²¹O in the p1/2–s1/2–d5/2 shell model with a Gaussian force

²¹O is modelled as two protons and seven neutrons outside an inert ¹²C core, in the finite basis of the orbits 0p1/2, 1s1/2 and 0d5/2 at ε = 0, 3.1 and 3.9 MeV. They interact only through the force v exp(−r₁₂²/(0.8 b)²), for oscillator orbitals of length b, with v = −48, −32, −8 and 20 MeV in triplet-even, singlet-even, triplet-odd and singlet-odd states. Bound the ground-state energy E, the lowest of 743 levels.

Bounds are rounded outwards (lower ones down, upper ones up). Gaps come from the printed numbers, and each set of other percentages is rounded to sum to 100%, counting any unlisted rest.

Diagonal elements of the interaction V, in MeV:
p1/2–p1/2, J = 0, 1: −1.38, −2.32
p1/2–s1/2, J = 0, 1: −2.72, −1.58 (T = 0) and −0.28, −0.79 (T = 1)
p1/2–d5/2, J = 2, 3: −2.52, −1.97 (T = 0) and −0.24, −1.06 (T = 1)
s1/2–s1/2, J = 0, 1: −1.65, −2.47
s1/2–d5/2, J = 2, 3: −0.57, −2.08 (T = 0) and −0.90, −0.17 (T = 1)
d5/2–d5/2, J = 0…5: −1.98, −1.19, −0.71, −1.04, −0.40, −2.24
Between J = 0 pairs in p1/2, s1/2, d5/2, V ≈ [−1.38, −0.35, −1.14; −0.35, −1.65, −0.61; −1.14, −0.61, −1.98].

Average over all determinants of protons (p1/2)², neutrons (p1/2)² (s1/2)² (d5/2)³. Pair counts times means of the unrounded V, isospin 0 then 1, are 3·(−2.322) + 3·(−1.376) for p1/2–p1/2, 2·(−1.866) + 6·(−0.663) for p1/2–s1/2, 3·(−2.196) + 9·(−0.717) for p1/2–d5/2, 1·(−1.646) for s1/2–s1/2, 6·(−0.476) for s1/2–d5/2 and 3·(−0.606) for d5/2–d5/2. With Σε = 17.9, this centroid gives E ≤ −20.26.

H is the sum over 36 pairs of V + (ε₁ + ε₂)/8, whose lowest eigenvalues, with their (J, T), are at least −3.006 (1⁺, 0), −2.604 (0⁺, 1), −2.334 (0⁻, 0) and −2.032 (2⁻, 0). So E ≥ 36·(−3.006) ≥ −108.22. By Sasaki's bound one pair state holds at most (9 − 1)/2 = 4 pairs, so filling the multiplets gives E ≥ 12·(−3.006) + 12·(−2.604) + 4·(−2.334) + 8·(−2.032) ≥ −92.92.

Minimizing ⟨H⟩ over two-body density matrices that obey necessary conditions gives a lower bound. Coupled to good angular momentum, the matrix has 30 entries, with ⟨T²⟩ ≥ 35/4. D, Q and G require ⟨O†O⟩ ≥ 0 for O = aa, a†a† and a†a, and T1 and T2 require ⟨O†O + OO†⟩ ≥ 0 for a†a†a† and a†a†a, in blocks labelled by the rank, parity and isospin of O. Where a row's optimum clearly violates a block not yet imposed, one is named. The last row gives up isospin averaging, to fix exactly Z = 2 valence protons.
conditions | blocks, largest size | E ≥ | gap | violated eigenvalue | time
D | 16, 3 | −96.95 | 5845% | G(1⁺, 0): −4.5 | 20 ms
DQ | 32, 3 | −89.33 | 5254% | G(1⁺, 0): −2.9 | 30 ms
DG | 36, 3 | −24.20 | 205% | Q(1⁻, 0): −0.077 | 30 ms
DQG | 52, 3 | −24.00 | 190% | T2(1/2⁺, 1/2): −0.10 | 40 ms
+T1 | 75, 8 | −23.48 | 150% | T2(1/2⁺, 1/2): −0.028 | 90 ms
+T2 | 102, 24 | −23.21 | 129% | – | 0.2 s
+sharp Z | 110, 48 | −22.54 | 77% | – | 1 s
From above, Hartree–Fock (0.1 s) gives −20.71 and diagonalization in the better parity sector (377 states, 30 ms) gives −21.55. So −22.54 ≤ E ≤ −21.55 MeV, with the lower bound from the +sharp Z row, whose own certificate isn't printed. Gaps to that upper bound are shares of 1.29 MeV, the trial state's gain below the centroid.

In the trial state, the DQG certificate's squares make up its gap of 2.45 MeV (G 75%, D 20%, Q 5%). Of its 20 G blocks, these matter most. Listed, from unrounded values, are the lowest eigenvalue at the DQ optimum, the MeV lost if the block is dropped, its squares' value in the trial state, and the main transitions in its leading square.
block | eigenvalue | loss | value | transitions
(1⁺, 0) | −2.87 | 3.7 | 0.55 | 82% d5/2→d5/2, 16% s1/2→s1/2
(3⁺, 0) | −2.62 | 2.1 | 0.37 | 54% d5/2→d5/2, 39% d5/2→s1/2, 7% s1/2→d5/2
(3⁻, 0) | −2.81 | 1.2 | 0.50 | 85% d5/2→p1/2, 15% p1/2→d5/2
(2⁻, 0) | −1.87 | 0.65 | 0.07 | 98% d5/2→p1/2
(1⁻, 0) | −2.44 | 0.32 | 0.08 | 94% s1/2→p1/2, 6% p1/2→s1/2
(0⁻, 0) | −0.77 | 0.26 | 0.03 | 100% s1/2→p1/2
(2⁺, 0) | −2.59 | 0.20 | 0.06 | 78% d5/2→s1/2, 22% s1/2→d5/2
(1⁺, 1) | −0.97 | 0.11 | 0.17 | 89% p1/2→p1/2, 10% d5/2→d5/2

The orbits' occupations (uncertified), and the number of pairs in the fullest J = 0 isotriplet, with I the total spin:
optimum | p1/2 | s1/2 | d5/2 | pairs | ⟨I²⟩
DQ | 2.32 | 1.68 | 5.00 | 27.72 | −311.3
DQG | 3.45 | 2.14 | 3.42 | 2.87 | 0.0
+T1 | 3.65 | 1.98 | 3.37 | 2.85 | 0.01
+T2 | 3.70 | 1.92 | 3.38 | 2.87 | 0.3
Hartree–Fock | 4.00 | 1.87 | 3.13 | 3.00 | 8.8
diagonalization | 3.92 | 1.88 | 3.20 | 2.94 | 8.8
The +T2 optimum is still no state, as an odd number of nucleons has ⟨I²⟩ ≥ 3/4.

With ⟨H⟩ ≤ −21.55 added, the last rung proves that the lowest state has, on average, 3.45 to 4.00 nucleons in p1/2, 0.48 to 2.07 in s1/2 and 3.05 to 4.63 in d5/2.